Quantum bond vibrations in a C₂₈H₁₆ skeleton with seven six-membered rings

In a Su–Schrieffer–Heeger model without Coulomb terms, 28 π electrons in all, each of spin ½, move on 28 carbon atoms, bonded along 1–2–3–4–5–6–7–8–9–10–11–12–13–14–1, 3–12, 6–11, 8–20–19–18–17–9, 10–16–15–13, 18–24–25–26–27–28–23–24, 19–21–22–23. The one-electron matrix h has −t on each of the 34 bonds, and each t is the coordinate of its own untruncated oscillator, with the potential (t − 1)²/κ and the quantum ω. In units of an unstrained bond's hopping, κ = 0.6 and ω = 0.1. Enclose the ground energy E, counted from the free oscillators' zero-point energy.

Bounds are rounded outwards (lower ones down, upper ones up), and both terms of a bond's energy are rounded so as to lower it. The tables' gaps come from the printed numbers.

At t = 1, det(x + h) = (x − 1)(x + 1)(x²⁶ − 33x²⁴ + 476x²² − 3962x²⁰ + 21163x¹⁸ − 76314x¹⁶ + 190232x¹⁴ − 329898x¹² + 394804x¹⁰ − 318433x⁸ + 165511x⁶ − 51155x⁴ + 8046x² − 441). The occupied Hückel levels are −2.596, −2.419, −2.128, −1.832, −1.797, −1.504, −1.430, −1.279, −1.151, −1.000, −0.939, −0.830, −0.593, −0.327, which before rounding give −39.647. A Lewis structure that doubles 1–14, 2–3, 4–5, 6–11, 7–8, 9–10, 12–13, 15–16, 17–18, 19–20, 21–22, 23–28, 24–25, 26–27, at t = 1.6, gives E ≤ −14·2.6 = −36.4.

At any geometry the electrons' energy is at least −tr|X|, with X = h − μ, and tr|X| ≤ tr(A + XA⁻¹X)/2 for every matrix A > 0. That is quadratic in the t's, so H lies above a set of softened harmonic oscillators. For μ = 0 and a diagonal A, each atom adds −A/2. A bond gains −ct², with c the mean of 1/A on its two atoms, and its ground energy is −c/(1 − κc) + (ω/2)(√(1 − κc) − 1).
A = 2.2, as in McClelland's bound, gives E ≥ −28·1.1 − 34(0.625 + 0.0074) = −52.3016. Better, take A = 2 on the 16 atoms with two bonds and 2.4 on the twelve atoms with three bonds:
eight bonds of type 2–2: c = 1/2, 1 − κc = 7/10, energy −0.7143 − 0.0082
16 bonds of type 2–3: c = 11/24, 1 − κc = 29/40, energy −0.6322 − 0.0075
ten bonds of type 3–3: c = 5/12, 1 − κc = 3/4, energy −0.5556 − 0.0067
So E ≥ −(16·2 + 12·2.4)/2 − 8·0.7225 − 16·0.6397 − 10·0.5623 = −52.0382.

From above, relaxing the bonds to t = 1 + κp, with p the bond order, moves the levels to −3.46, −3.23, −2.86, −2.49, −2.45, −2.07, −1.93, −1.70, −1.55, −1.42, −1.26, −1.15, −0.87, −0.52, at an elastic cost of 7.152. From the unrounded levels, that determinant gives E ≤ −46.769, and mixing in states with one phonon and one electron–hole pair gives E ≤ −46.864 (60 ms). The unrounded levels' HOMO–LUMO gap goes from 0.654 to 1.031. The tables give upper minus lower bound relative to the upper bound's gain over Hückel, here 7.217. The choice A = |X|, with μ at the Fermi level, makes the inequality exact at one geometry. At the relaxed one its diagonal is 1.87, 1.76, 2.13, 1.79, 1.79, 2.13, 1.67, 2.15, 2.09, 2.07, 2.08, 2.09, 2.14, 1.76, 1.78, 1.82, 1.74, 2.09, 2.13, 1.69, 1.79, 1.80, 2.13, 2.10, 1.81, 1.85, 1.86, 1.80. The first two rows are worked above, and each later bound is a separate certificate with a full matrix A.
A | E ≥ | gap
a number | −52.3016 | 75%
by number of bonds | −52.0382 | 72%
|X| with every t ≈ 1.35 | −47.297 | 6.0%
|X| at the relaxed geometry | −47.153 | 4.0%
optimized (30 ms) | −47.148 | 3.9%

At the relaxed geometry the comparison potential touches the true one and is convex, so for classical nuclei that geometry is the global minimum (to 10⁻⁶ in energy). The optimized A leaves frequencies of 0.66 to 0.87 times ω. Against the determinant it loses 0.379, 1.2% of that in the potential's minimum and 98.8% in zero-point energy, while the phonon admixture gains 0.095. Uncertified:
bonds | Hückel p | relaxed t | mean t in the lower bound
1–2 | 0.66 | 1.39 | 1.39
1–14 | 0.68 | 1.42 | 1.41
2–3 | 0.61 | 1.38 | 1.37
3–4, 5–6, 19–21, 22–23 | 0.49 | 1.27 | 1.27
3–12 | 0.52 | 1.32 | 1.31
4–5, 21–22 | 0.78 | 1.49 | 1.48
6–7 | 0.65 | 1.41 | 1.40
6–11, 9–10 | 0.48 | 1.28 | 1.28
7–8 | 0.55 | 1.32 | 1.32
8–9 | 0.49 | 1.30 | 1.30
8–20 | 0.59 | 1.35 | 1.35
9–17 | 0.61 | 1.37 | 1.37
10–11 | 0.56 | 1.35 | 1.34
10–16, 11–12 | 0.54 | 1.31 | 1.31
12–13 | 0.52 | 1.32 | 1.32
13–14 | 0.58 | 1.35 | 1.34
13–15 | 0.52 | 1.30 | 1.30
15–16 | 0.75 | 1.47 | 1.46
17–18 | 0.63 | 1.39 | 1.38
18–19 | 0.50 | 1.30 | 1.30
18–24 | 0.45 | 1.25 | 1.25
19–20 | 0.62 | 1.39 | 1.38
23–24 | 0.54 | 1.34 | 1.34
23–28 | 0.58 | 1.35 | 1.35
24–25 | 0.59 | 1.36 | 1.35
25–26 | 0.70 | 1.42 | 1.42
26–27 | 0.63 | 1.37 | 1.37
27–28 | 0.70 | 1.43 | 1.42

one change | range of relaxed t | E ≥, relaxed A | E ≥, optimized A | E ≤ | gap
ω = 0.03 | as above | −46.885 | −46.884 | −46.798 | 1.2%
ω = 0.3 | as above | −47.921 | −47.881 | −47.026 | 12%
ω = 0.5 | as above | −48.689 | −48.585 | −47.161 | 19%
ω = 1 | as above | −50.608 | −50.255 | −47.427 | 36%
κ = 0.1 | 1.04 to 1.08 | −40.906 | −40.906 | −40.850 | 4.7%
κ = 0.2 | 1.09 to 1.16 | −42.161 | −42.160 | −42.053 | 4.4%
κ = 0.3 | 1.13 to 1.24 | −43.413 | −43.411 | −43.256 | 4.3%
κ = 1.2 | 1.46 to 2.03 | −54.607 | −54.596 | −54.102 | 3.4%
κ = 1.5 | 1.55 to 2.32 | −58.335 | −58.320 | −57.739 | 3.2%